Two charged anyons with statistics parameter 1/5 in a trap, between two solvable couplings

Two anyons in a plane gain the phase exp(iπα), α = 1/5, on exchange, and their wavefunction vanishes at contact. They have H = ½(p₁² + p₂² + r₁² + r₂²) + V in oscillator units, with V = 5/r at distance r. E is the lowest level with relative angular momentum −2 + α and an unexcited centre of mass.

Bounds are rounded outwards (lower ones down, upper ones up), and λ's fraction of the way between the solvable couplings is rounded down. Relative errors come from the printed numbers.

Write the state as f(r) times the free r^(9/5) exp(−r²/4). On f, H = 19/5 + K + V, and means ⟨…⟩ have the weight r^(23/5) exp(−r²/2). Here Krᵏ = k rᵏ − k(k + 18/5) rᵏ⁻². With V = λ/r and ε = E − 19/5, f = Σcₖrᵏ needs k(k + 18/5)cₖ = λcₖ₋₁ + (k − 2 − ε)cₖ₋₂, with c₀ = 1.

To end at degree 2 the series needs ε = 2, and then c₁ = (5/23)λ, c₂ = −5/28 + (25/1288)λ² and c₃ = −(425/21252)λ + (125/127512)λ³. The largest zero of c₃, λ² = 102/5, λ ≈ 4.516636, gives the nodeless ground state f ≈ 1 + 0.9819r + 0.2174r².

To end at degree 3 the series needs ε = 3, and then c₁ = (5/23)λ, c₂ = −15/56 + (25/1288)λ², c₃ = −(4525/127512)λ + (125/127512)λ³ and c₄ = 75/8512 − (625/346104)λ² + (625/19381824)λ⁴. The largest zero of c₄, λ² = 28 + √(12769/25), λ ≈ 7.113368, gives likewise f ≈ 1 + 1.546r + 0.7143r² + 0.1004r³.

ε(λ) is concave, being a minimum of linear functions, and λ = 5 lies at least 0.18614 of the way from 4.516636 to 7.113368, so ε ≥ 2 + 0.18614 ≥ 2.1861. The two exact states, used as trial states, give the tangents 2 + 0.483364 × 0.402392 ≤ 2.1946 and 3 − 2.113368 × 0.369390 ≤ 2.2194, whose slopes are their means of 1/r. The chord can be rescaled. Give the first problem 0.82 of the relative kinetic energy and 0.791 of the trap, and the second the rest. They use 4.516636(0.82³ × 0.791)^¼ + 7.113368(0.18³ × 0.209)^¼ ≈ 4.9996 of λ, so ε ≥ (24/5)√(0.82 × 0.791) + (29/5)√(0.18 × 0.209) − 14/5 ≥ 2.1907.

At λ = 5 itself, take ε = 2.166, the best from a scan, and stop at degree 3, working with exact coefficients and rounding only for display:
f ≈ 1 + (25/23)r + 0.29186r² + 0.0096912r³
(K + V − 2.166)f ≈ 8.196×10⁻⁶r² + 0.008082r³.
Both are positive, so Barta gives ε ≥ 2.166.
With 2.292 and degree 2:
f ≈ 1 + (25/23)r + 0.28061r²
(K + V − 2.292)f ≈ −0.001320r − 0.08194r².
Their signs differ everywhere, so the mean energy is lower and ε ≤ 2.292.

⟨Krᵏ⟩ = 0 and ⟨r⟩ = μ = √2 Γ(33/10)/Γ(14/5) ≈ 2.263629 give ⟨r²⟩ = 28/5, ⟨r³⟩ = (33/5)μ, ⟨r⁴⟩ = 1064/25, ⟨r⁵⟩ = (1419/25)μ and ⟨r⁶⟩ = 51072/125. So Barta's unrounded f has ⟨f²⟩ ≈ 30.862, mean 2.166 + 0.02689536 and variance 0.0001421. The series ends at degree 4 with one change of sign at λ ≈ 4.840, where the second level is therefore at least 4, and it rises with λ, so Temple subtracts 0.0001421/(4 − 2.19289536).

Against the estimate ε ≈ 2.19281948 from 14 powers:
method | ε | relative error
chord | ≥ 2.1861 | 0.31%
rescaled chord | ≥ 2.1907 | 0.097%
series of degree 3 | ≥ 2.166 | 1.2%
Temple | ≥ 2.1928167 | 0.00013%
better tangent | ≤ 2.1946 | 0.081%
series of degree 2 | ≤ 2.292 | 4.5%
mean of Barta's f | ≤ 2.192896 | 0.0035%
Hence 5.9928167 ≤ E ≤ 5.992896.